Extinction rate of a population with infection, one-way infection, pair annihilation and pair reproduction

Each site of an infinite chain is empty (0) or holds a particle (1). Strings of adjacent sites change as follows:
1 → 0 at rate 1
10 → 11 and 01 → 11 at rate 0.5 each
10 → 11 at rate 0.75
11 → 00 at rate 1.5
110 → 111 and 011 → 111 at rate 1 each
Bound the gap α above the empty state: the supremum of the rates at which the mean particle number decays exponentially from every finite start.

Bounds are rounded outwards (lower ones down, upper ones up). The percentage width comes from the printed bounds.

Let [w] count the occurrences of a pattern w, with * for any site, and let a prime denote the expected rate of change. Empty sites can be eliminated, as in [10] = [1] − [11]. Then
[1]′ = 0.75[1] − 2.75[11] − 2[111]
[11]′ = 1.75[1] − 3.25[11] + 1.75[1*1] − 6.75[111] + [1*11] + [11*1] − 2[1111]
[1*1]′ = 3.75[11] − 2[1*1] − 6.75[111] + 1.75[1**1] − 2[1*11] − 2.75[11*1] + [1**11] − [1*111] + [11**1] − [111*1]
[111]′ = 3.75[11] + 1.75[1*1] − 11.5[111] + 2.25[1*11] + 1.5[11*1] − 6.75[1111] + 2[11*11] − 2[11111]

Lower bounds. These equations need not close. It is enough to find a combination F, at least a multiple of the particle number, with F′ ≤ −γF in every finite configuration; then α ≥ γ.
- F = [1] has F′ = 0.75[1] − 2.75[11] − 2[111]. On the configurations 1, 11, 101, 111, 1001, 1011, 1101, 1111, −F′/F is −0.75, 0.63, −0.75, 1.75, −0.75, 0.17, 0.17, 2.31. In general −F′ + 0.75F = 2.75[11] + 2[111] ≥ 0, which does not show decay.
- F = 12[1] − 7[11] = 5[1] + 7[01] has F′ = −3.25[1] − 10.25[11] − 12.25[1*1] + 23.25[111] − 7[1*11] − 7[11*1] + 14[1111]. On the configurations 1, 11, 101, 111, 1001, 1011, 1101, 1111, −F′/F is 0.27, 0.99, 0.78, 0.88, 0.27, 1.35, 1.35, 0.81. In general −F′ − 0.27F = 0.01[1] + 1.14[11] + 11[011] + 12.25[101] + 7[1011] + 7[1101] ≥ 0, so α ≥ 0.27.
- F = 30[1] − 23[11] − 6[1*1] + 11[111] = 12[1] + 7[01] + 6[001] + 5[010] has F′ = −17.75[1] + 11[11] − 9[1*1] + 9.25[111] − 10.5[1**1] + 13.75[1*11] + 10[11*1] − 28.25[1111] − 6[1**11] + 6[1*111] − 6[11**1] + 22[11*11] + 6[111*1] − 22[11111]. On the configurations 1, 11, 101, 111, 1001, 1011, 1101, 1111, −F′/F is 0.59, 0.66, 0.82, 0.63, 0.77, 0.79, 0.85, 0.86. In general −F′ − 0.59F = 0.05[1] + 0.865[11] + 0.21[0011] + 1.495[0110] + 10.5[1001] + 12.54[1010] + 13.505[1111] + 9.5[01011] + 6[10011] + 6[11001] + 0.5[11010] ≥ 0, so α ≥ 0.59.

Upper bounds. Ending the process once its particles span more than 3 sites only speeds the decay. The shapes 1, 11, 101, 111 then have the generator G = [[−2.75,1.75,0,0], [2,−7.25,0,3.75], [2,0,−5.5,1.75], [3,2,1,−9.75]]. The vector f = (8, 6, 6, 5) has −Gf = (11.5, 8.75, 8.25, 6.75) ≤ 1.46f, so α ≤ 1.46. Widths 2, 4, 6, 9, 12 with f optimized give 2.08, 1.14, 0.863, 0.746, 0.7179 (the last in 5 s).

An F with F′ ≥ −γF likewise gives α ≤ γ. Linear programs over the patterns up to each length, verified in integers, give:
length | α ≥ | α ≤ | seconds
1 | fails (≈ −0.75) | 4.00 | 0.2
2 | 0.294 | 1.97 | 0.2
3 | 0.610 | 1.29 | 0.2
4 | 0.681 | 0.937 | 0.3
5 | 0.702 | 0.821 | 0.4
6 | 0.706 | 0.771 | 0.8
8 | 0.7083 | 0.731 | 14

So 0.7083 ≤ α ≤ 0.7179, a width of 1.3% of the upper bound. Of the lengths tried, 2 is the first to prove exponential extinction.